A massless particle in a harmonic trap with a Gaussian dimple in one dimension: local-energy bounds for a nonlocal operator

In the continuum in one dimension (ħ = c = 1), H = |p| + V(r), where |p| = √(−∇²), r = |x| and V = r²/2 − e^(−0.5r²). Bound the lowest level E for even parity and odd parity. Gaps are relative to the kinetic energy.

Bounds are rounded outwards (lower ones down, upper ones up). Gaps come from the printed numbers.

Dividing out x turns the odd sector into the radial problem in D = 3 dimensions, and the even one has D = 1. The kernel of |p| is negative off the diagonal, so Barta's inequality survives: E ≥ inf L, with L = V + (|p|ψ)/ψ, for any positive ψ. Take ψ = z^h Q(z), with z = a²/(a² + r²), h = (D + 1)/2 and a polynomial Q. Since z^h is the Poisson kernel, |p| acts on it by a derivative in a, and further derivatives give |p|z^(h+j) = z^h Tⱼ(z)/a, with T₀ = 2hz − 1 and Tⱼ₊₁ = Tⱼ + [Tⱼ/2 − (1 − z)(hTⱼ + zTⱼ′)]/(h + j). For each number of terms, a is chosen anew and linear programs choose Q, which is rounded to integers, and interval arithmetic proves each infimum. The tables show L at a few radii, the Ritz upper bound from the same functions, and the gap between the two bounds.

For even parity, D = 1, and the recursion starts with T₀ = −1 + 2z, T₁ = −1/2 − 2z + 4z², T₂ = −3/8 − 3z/4 − 3z² + 6z³ and T₃ = −5/16 − z/2 − z² − 4z³ + 8z⁴.
- a = 1.2 and Q = 1 give L = V + (−5 + 10z)/6 ≥ −0.18, tightest at r ≈ 0.37. This ψ has ⟨|p|⟩ = 5/12 and ⟨V⟩ ≈ −0.029427.
- a = 1.5 and Q = 1 + 9z give L = V + (−11 − 32z + 72z²)/(3Q) ≥ −0.09, tightest at r ≈ 0.68.
- a = 2 and Q = 2 − 11z + 41z² give L = V + (−95 − 38z − 1336z² + 1968z³)/(16Q) ≥ −0.0278, tightest at r ≈ 0.52.
- a = 2.5 and Q = 1 + 144z − 32z² + 1867z³ − 1153z⁴ + 2306z⁵ give L ≥ −0.02383, tightest at r ≈ 0.41.
- With four terms the search removed under 15% of the error, so no bound is listed.
terms | L(0.08) | L(0.25) | L(0.5) | L(1) | L(2.5) | lower | upper | gap | lower bound's time
1 | −0.168 | −0.174 | −0.171 | 0.044 | 2.560 | −0.18 | 0.3873 | 90% | 10 ms
2 | −0.035 | −0.049 | −0.079 | −0.044 | 1.659 | −0.09 | −0.0208 | 11% | 0.2 s
3 | −0.0255 | −0.0264 | −0.0277 | −0.0192 | −0.0245 | −0.0278 | −0.02337 | 0.71% | 0.3 s
6 | −0.023811 | −0.023821 | −0.023825 | −0.023728 | −0.01918 | −0.02383 | −0.0237684 | 0.0098% | 0.4 s
With up to eight terms Ritz reaches −0.0237684, which leaves a gap of 0.0098% of the kinetic energy, itself about 0.628.

For odd parity, D = 3, and the recursion starts with T₀ = −1 + 4z, T₁ = −1/4 − 2z + 6z², T₂ = −1/8 − z/2 − 3z² + 8z³ and T₃ = −5/64 − z/4 − 3z²/4 − 4z³ + 10z⁴.
- a = 1.2 and Q = 1 give L = V + (−5 + 20z)/6 ≥ 1.02, tightest at r ≈ 1.0. This ψ has ⟨|p|⟩ = 5/4 and ⟨V⟩ ≈ 0.10053.
- a = 1.5 and Q = 1 + 2z give L = V + (−1 + 8z²)/Q ≥ 1.08, tightest at r ≈ 0.96.
- a = 2 and Q = 1 − 9z + 37z² give L = V + (−27 + 28z − 1320z² + 2368z³)/(16Q) ≥ 1.19, tightest at r ≈ 1.1.
- a = 2 and Q = 17 − 108z + 254z² − 71z³ give L = V + (−1037 + 11184z − 86832z² + 148224z³ − 45440z⁴)/(128Q) ≥ 1.2148, tightest at r ≈ 0.70.
- a = 2.5 and Q = 1 + 150z − 399z² + 1090z³ + 3011z⁴ + 2765z⁵ give L ≥ 1.21817, tightest at r ≈ 0.71 and 1.5.
terms | L(0.15) | L(0.5) | L(1) | L(2) | L(5) | lower | upper | gap | lower bound's time
1 | 1.47 | 1.25 | 1.03 | 1.91 | 11.85 | 1.02 | 1.351 | 23% | 6 ms
2 | 1.32 | 1.20 | 1.08 | 1.89 | 11.69 | 1.08 | 1.229 | 11% | 0.1 s
3 | 1.257 | 1.229 | 1.191 | 1.354 | 6.820 | 1.19 | 1.2186 | 2.0% | 0.2 s
4 | 1.2162 | 1.2152 | 1.2159 | 1.2153 | 11.60 | 1.2148 | 1.21859 | 0.27% | 0.3 s
6 | 1.21840 | 1.21823 | 1.21823 | 1.21903 | 3.008 | 1.21817 | 1.218276 | 0.0075% | 0.4 s
With up to eight terms Ritz reaches 1.218276, which leaves a gap of 0.0075% of the kinetic energy, itself about 1.41.

The step from even parity to odd parity is between 1.24193 and 1.24211.